Two atoms in a one-dimensional trap with a point barrier

Atoms A and B of masses 1 and 4 move on a continuous line, each in a harmonic trap with ħ = ω = 1, at whose centre sits a fixed point barrier C. Pairs repel by gδ(x − x′), with g(AB) = 1, g(AC) = 3 and g(BC) = 5. E is the lowest level of odd parity.

Bounds are rounded outwards (lower ones down, upper ones up). Gaps come from the printed numbers.

In mass-scaled coordinates this is a plane oscillator, where a pair of reduced mass μ makes a δ line of strength γ = g√μ: 1√(4/5) = 0.89443 for AB, 3√1 = 3.0000 for AC and 5√4 = 10.000 for BC. Each ordering fills a wedge of angle φ, with cos²φ = (4/5) × 1/1² = 4/5 (26.565°) for BAC, cos²φ = (4/5) × 4/4² = 1/5 (63.435°) for ABC and φ = 90° for ACB. Free levels are 2, 2, 4, 4, 4, 4, 6, 6, …, and hard cores on all three pairs give 1 + 180°/90.000° in ACB, so 2 ≤ E ≤ 3.

In the free states with (1, 0) and (0, 1) quanta along and across AB, √π V = 0.89443 × [[1, 0], [0, 0]] + 3.0000 × [[4/5, 2/5], [2/5, 1/5]] + 10.000 × [[1/5, −2/5], [−2/5, 4/5]] ≈ [[5.294, −2.800], [−2.800, 8.600]], with eigenvalues 3.695 and 10.199, so first order estimates 2 + 3.695/√π = 4.085, beyond even the hard-core value.

Weinstein weakens each line by letting it act on only n Hermite modes. With G their free resolvent, each negative eigenvalue of 1/γ + G(ε) is a level lifted above ε. Take ε = 2.78 and the mode x exp(−x²/2), which leaves 1.28 for the motion across. On one line G = Γ(−0.39)/2Γ(0.11) = −0.21833. Between lines whose directions differ by θ, √π G = Σⱼ C(2j, j) 4⁻ʲ cos²ʲ⁻¹θ (cos²θ − 2j sin²θ)/(2j + 2 − ε):
AB and AC, θ = 26.565°: √(4/5) × [−1/0.78 + (1/5)/1.22 − (2/25)/5.22 − (14/125)/7.22 + …], so the whole series gives G = −0.61079
AB and BC, θ = 63.435°: √(1/5) × [−1/0.78 − (7/10)/1.22 − (9/40)/3.22 − (23/400)/5.22 − (217/16000)/7.22 + …], so G = −0.48924
AC and BC, θ = 180° − 90.000°: G = 0 at a right angle.
On AB, AC and BC, 1/γ + G = [[1.11803 − 0.21833, −0.61079, −0.48924], [−0.61079, 0.33333 − 0.21833, 0], [−0.48924, 0, 0.10000 − 0.21833]], with eigenvalues −0.458, −0.0070 and 1.36. Of two free levels under 2.78, none can stay, so E ≥ 2.78. At 2.83, [[0.955, −0.569, −0.476], [−0.569, 0.170, 0], [−0.476, 0, −0.063]] lifts one of two, too few.

Rayleigh–Ritz with polynomials in each wedge's polar coordinates gives upper bounds. Gaps are relative to the shift from 2, about 0.786.
n | trial functions | lower | upper | gap | time
1 | hard cores | 2.78 | 3.00 | 28% | 0.12 s
2 | 18 | 2.7863 | 2.7929 | 0.84% | 0.15 s
4 | 60 | 2.786449 | 2.786474 | 0.0032% | 0.20 s
8 | 126 | 2.7864635 | 2.7864672 | 0.00047% | 0.34 s
16 | 270 | 2.78646629 | 2.78646699 | 8.9×10⁻⁵% | 0.86 s
So 2.78646629 ≤ E ≤ 2.78646699. Eight modes give 2.688 without AB (whose trial ⟨V⟩ is 0.019), 2.250 without AC (whose trial ⟨V⟩ is 0.143) and 2.053 without BC (whose trial ⟨V⟩ is 0.034).

The same methods enclose the other low levels of this symmetry.
level | free | bounds (lower at n = 8) | all cores hard
second | 2 | [3.184510, 3.184554] | 1 + 180°/63.435° ≈ 3.838 in ABC
third | 4 | [4.645830, 4.645840] | 3 + 180°/90.000° ≈ 5.000 in ACB
fourth | 4 | [4.760349, 4.760358] | 1 + 360°/90.000° ≈ 5.000 in ACB
fifth | 4 | [5.09738, 5.09751] | 3 + 180°/63.435° ≈ 5.838 in ABC
sixth | 4 | [5.239439, 5.239486] | 1 + 360°/63.435° ≈ 6.675 in ABC

Scaling all couplings:
g(AB), g(AC), g(BC) | lower at n = 16 | upper
0.1, 0.3, 0.5 | 2.1871219 | 2.1871220
0.5, 1.5, 2.5 | 2.6111709 | 2.6111715
2, 6, 10 | 2.8879918 | 2.8879928
10, 30, 50 | 2.9761339 | 2.9761348